Critical couplings of the finite-range well r(1 − r)², from Birman–Schwinger traces

In the continuum in three dimensions, H = −∇² − g v(r) (ħ = 1, mass ½), with v(r) = r(1 − r)² for r < 1 and v = 0 beyond. Bound states with ℓ = 3 appear at couplings g₁ < g₂ < …. Bound the first two from the sums Tₙ = Σⱼ gⱼ⁻ⁿ, then repeat for ℓ = 4 and for ℓ = 5.

Bounds are rounded outwards (lower ones down, upper ones up). Percentages come from the printed numbers.

At zero energy the radial function is r³f, with f″ + 8f′/r = −g v f and f(0) = 1. It joins 1/r⁴ at r = 1 when the Jost function D(g) = f(1) + f′(1)/7 vanishes. In f = Σ(−g)ⁿfₙ, with f₀ = 1, the step from v fₙ to fₙ₊₁ turns r^p into r^(p+2)/((p + 2)(p + 9)). With D = Σ(−g)ⁿdₙ, so that dₙ₊₁ = ∫₀¹ r v fₙ dr/7:

v f₀ = r − 2r² + r³
f₁ = r³/30 − r⁴/22 + r⁵/60
d₁ = 1/21 − 1/14 + 1/35 = 1/210 ≈ 0.004761905
v f₁ = r⁴/30 − 37r⁵/330 + 31r⁶/220 − 13r⁷/165 + r⁸/60
f₂ = r⁶/2340 − 37r⁷/32340 + 31r⁸/26400 − 13r⁹/23760 + r¹⁰/10200
d₂ = 1/1260 − 37/16170 + 31/12320 − 13/10395 + 1/4200 = 107/11642400 ≈ 9.190545×10⁻⁶
d₃ ≈ 9.888684×10⁻⁹, d₄ ≈ 6.835265×10⁻¹², d₅ ≈ 3.299084×10⁻¹⁵, d₆ ≈ 1.175718×10⁻¹⁸

Decimals are shown rounded, and later steps use unrounded values. D is the determinant Π(1 − g/gⱼ) of a positive kernel, so T₁ = d₁, T₂ = d₁T₁ − 2d₂, and so on by Newton's identities:

T₂ = 1/44100 − 107/5821200 = 1/232848 ≈ 4.294647×10⁻⁶
T₃ = 1/48898080 − 107/2444904000 + 29387/990593604000 = 839/132079147200 ≈ 6.352252×10⁻⁹
T₄ ≈ 3.024882×10⁻¹¹ − 3.947015×10⁻¹¹ + 4.708897×10⁻¹¹ − 2.734106×10⁻¹¹ ≈ 1.052658×10⁻¹¹
T₅ ≈ 1.816087×10⁻¹⁴, T₆ ≈ 3.185130×10⁻¹⁷

Positivity means Tₙ^(−1/n) < g₁ < Tₙ₋₁/Tₙ. By Bonferroni's inequalities, the first zero of D cut off at order n is a lower bound for odd n and an upper one for even n. A validated node count gives 562.71 < g₁ < 562.72, and brackets give each printed bound's relative error, from the middle of that interval.

n | Tₙ^(−1/n) | Tₙ₋₁/Tₙ | zero at order n
1 | 210 (63%) | none | 210 (63%)
2 | 482 (14%) | 1109 (97%) | none
3 | 539 (4.2%) | 677 (20%) | 367 (35%)
4 | 555.1 (1.4%) | 604 (7.3%) | none
5 | 559.9 (0.50%) | 580 (3.1%) | 507 (9.9%)
6 | 561.6 (0.20%) | 570.2 (1.3%) | 597 (6.1%)

Four traces also define a 2×2 Ritz problem, (T₁ − gT₂)(T₃ − gT₄) = (T₂ − gT₃)², or g² − 4703.850g + 2430551 = 0. Its roots G₁ ≈ 590.96 and G₂ ≈ 4112.9 give g₁ ≤ 591, 1.5 times closer than T₃/T₄, and g₂ ≤ 4113. Taking G₂⁻⁴ ≈ 3.49×10⁻¹⁵ out of T₄ raises that trace's bound from 555.172 to g₁ ≥ 555.218, which removes 0.61% of its error. Taking G₁⁻³ ≈ 4.8454×10⁻⁹ out of T₃ gives g₂ ≥ 872, which is 27% below the node count's g₂ ≈ 1195.7.

For ℓ = 4, the divisor is (p + 2)(p + 11) and D = f(1) + f′(1)/9:
v f₀ = r − 2r² + r³
f₁ = r³/36 − r⁴/26 + r⁵/70
d₁ = 1/27 − 1/18 + 1/45 = 1/270 ≈ 0.003703704
v f₁ = r⁴/36 − 11r⁵/117 + 1949r⁶/16380 − 61r⁷/910 + r⁸/70
f₂ = r⁶/3240 − 11r⁷/13104 + 1949r⁸/2227680 − 61r⁹/147420 + r¹⁰/13300
d₂ = 1/1944 − 11/7371 + 1949/1179360 − 61/73710 + 1/6300 = 103/17690400 ≈ 5.822367×10⁻⁶
d₃ ≈ 5.277912×10⁻⁹, d₄ ≈ 3.152431×10⁻¹²
T₂ = 1/72900 − 103/8845200 = 11/5307120 ≈ 2.072687×10⁻⁶
T₃ = 11/1432922400 − 103/4776408000 + 4075399/257387093964000 ≈ 1.946032×10⁻⁹
T₄ ≈ 7.2075272×10⁻¹² − 1.20679458×10⁻¹¹ + 1.95478208×10⁻¹¹ − 1.26097246×10⁻¹¹ ≈ 2.077678×10⁻¹²
Then g² − 7050.540g + 5606207 = 0, so 832 ≤ g₁ ≤ 914 and, from T₃, 1163 ≤ g₂ ≤ 6138.

For ℓ = 5, the divisor is (p + 2)(p + 13) and D = f(1) + f′(1)/11:
v f₀ = r − 2r² + r³
f₁ = r³/42 − r⁴/30 + r⁵/80
d₁ = 1/33 − 1/22 + 1/55 = 1/330 ≈ 0.003030303
v f₁ = r⁴/42 − 17r⁵/210 + 173r⁶/1680 − 7r⁷/120 + r⁸/80
f₂ = r⁶/4284 − 17r⁷/26460 + 173r⁸/255360 − 7r⁹/21600 + r¹⁰/16800
d₂ = 1/2772 − 17/16170 + 173/147840 − 7/11880 + 1/8800 = 17/4233600 ≈ 4.015495×10⁻⁶
d₃ ≈ 3.140875×10⁻⁹, d₄ ≈ 1.649117×10⁻¹²
T₂ = 1/108900 − 17/2116800 = 59/51226560 ≈ 1.151746×10⁻⁶
T₃ = 59/16904764800 − 17/1397088000 + 202681/21510032544000 ≈ 7.445997×10⁻¹⁰
T₄ ≈ 2.2563627×10⁻¹² − 4.6248315×10⁻¹² + 9.5178044×10⁻¹² − 6.5964670×10⁻¹² ≈ 5.528686×10⁻¹³
Then g² − 9932.140g + 1.129332×10⁷ = 0, so 1159 ≤ g₁ ≤ 1310 and, from T₃, 1494 ≤ g₂ ≤ 8623.

In these two cases node counts give g₁ ≈ 852.09 and 1198.8, and g₂ ≈ 1599.0 and 2059.2, so g₂/g₁ goes from 2.12 to 1.88 and 1.72. Bargmann's 1/T₁ now falls short of g₁ by 68% and 72%, and T₂^(−1/2) by 18% and 22%. These intervals don't order the second ℓ = 3 level and the first ℓ = 5 level, which the node count puts at g ≈ 1195.7 and 1198.8.